A particle in an undecomino

· · · A
B C D E
F G H I
J K · ·

A to K are unit squares. Bound the lowest eigenvalue λ of the continuum −∇² in the lettered region, with ψ = 0 on its walls. How is the kinetic energy shared between the directions?

Bounds, including the ranges in percent, are rounded outwards (lower ones down, upper ones up). Gaps and those ranges come from the printed bounds.

Enlarging the region lowers λ, so the enclosing 4×4 box gives λ ≥ π²(1/16 + 1/16) ≥ 1.233. Rounding it into a disc of the same area 11 also lowers it (Faber–Krahn), so λ ≥ 2.4048²π/11 ≥ 1.651. Along a wall-to-wall chord of length ℓ, the kinetic energy is at least π²/ℓ² per unit probability. Summed over the axis-parallel chords through a point, 1/ℓ² is 1/16 + 1/9 = 25/144 in B, C, E, F, G and I; 1/16 + 1/4 = 5/16 in D and H; 1/9 + 1/4 = 13/36 in J and K; 1/9 + 1 = 10/9 in A. So λ ≥ 25π²/144 ≥ 1.713.

The inscribed 4×2 rectangle BCDEFGHI gives λ ≤ 5π²/16 ≤ 3.085. A better trial state mixes the normalized ground states of two rectangles, each extended by zero: u₁ on BCDEFGHI (4×2, level 3.085) and u₂ on BCFGJK (2×3, level 3.565). Where they overlap, (∫uᵢuⱼ, ∫∇uᵢ·∇uⱼ) is (0.486, 0.834) for u₁u₂. These are rounded to the safe side, and ψ = 5u₁ + 3u₂ has ∫ψ² ≥ 48.58 and ∫|∇ψ|² ≤ 134.23, so λ ≤ 2.764.

Hersch's method gives each shared edge its own number p, and adds p∫ψ² over that edge to the energy on one side and −p∫ψ² on the other, which changes nothing in total. Each square then separates into intervals with these Robin coefficients at their ends (∞ at walls), and λ is at least the lowest square's level. The table gives each interval's two coefficients and its ground state, with rounded constants and coordinates measured within the square, and adds up the exact levels, each rounded down.

square | x ends: ground state | y ends: ground state | level ≥
A | (∞, ∞): sin(πx) | (−2.75, ∞): sinh(2.73(1−y)) | 9.869 − 7.435 = 2.434
B | (∞, −0.62): sin(1.03x) | (−0.5, ∞): sin(1.17(1−y)) | 1.057 + 1.358 = 2.415
C | (0.62, 0.21): cos(0.862x − 0.62) | (−0.37, ∞): sin(1.29(1−y)) | 0.743 + 1.668 = 2.411
D | (−0.21, 0.69): cos(0.537x + 0.37) | (−0.17, ∞): sin(1.45(1−y)) | 0.288 + 2.115 = 2.403
E | (−0.69, ∞): sin(0.935(1−x)) | (0.11, 2.75): sin(1.24(1−y) + 0.42) | 0.874 + 1.529 = 2.403
F | (∞, −0.5): sin(1.17x) | (0.66, 0.5): cos(1.03y − 0.57) | 1.358 + 1.051 = 2.409
G | (0.5, 0.7): cos(1.04x − 0.45) | (1.28, 0.37): cos(1.15y − 0.84) | 1.082 + 1.322 = 2.404
H | (−0.7, 0.94): sinh(0.623(1−x) + 0.80) | (∞, 0.17): sin(1.67y) | −0.388 + 2.795 = 2.407
I | (−0.94, ∞): sin(0.422(1−x)) | (∞, −0.11): sin(1.50y) | 0.177 + 2.242 = 2.419
J | (∞, −0.46): sin(1.21x) | (∞, −0.66): sin(0.976y) | 1.455 + 0.953 = 2.408
K | (0.46, ∞): sin(1.82(1−x)) | (∞, −1.28): sinh(0.943y) | 3.307 − 0.889 = 2.418

Hence λ ≥ 2.403, set by D and E. Subdividing tightens this. Each row below uses the optimal p on its grid for the lower bound, and Rayleigh–Ritz with piecewise biquadratic functions for the upper one. Graded parts grow as 1:3:5:… from both ends.

parts per side | numbers p | functions | lower | upper | gap/upper | time
1 | 14 | 29 | 2.408 | 2.557 | 5.8% | 8 ms
2 equal | 72 | 145 | 2.466 | 2.538 | 2.8% | 10 ms
4 equal | 320 | 641 | 2.499 | 2.532 | 1.3% | 30 ms
8 equal | 1344 | 2689 | 2.515 | 2.530 | 0.59% | 90 ms
8 graded | 1344 | 2689 | 2.5205 | 2.5282 | 0.30% | 0.1 s
16 graded | 5504 | 11009 | 2.5257 | 2.5280 | 0.091% | 0.6 s

The certificate's 2.403 closes 85% of the gap between the chords' 1.713 and the upper bound 2.5280.

Let T be the ground state's kinetic energy along the x axis. Multiplying that term by t is the same as dividing lengths along the axis by √t, and the new level is at most 2.5280 + (t − 1)T.

t | lower | upper | hence
0.25 | 1.5908 | 1.5921 | T ≤ 1.25
0.64 | 2.1469 | 2.1499 | T ≤ 1.06
0.81 | 2.3361 | 2.3396 | T ≤ 1.01
1.21 | 2.7127 | 2.7166 | T ≥ 0.879
1.44 | 2.9035 | 2.9075 | T ≥ 0.853
4 | 4.6845 | 4.6883 | T ≥ 0.718

With 2.5257 ≤ λ ≤ 2.5280, T is 34% to 40% of λ along x (the best trial state has 37.2%).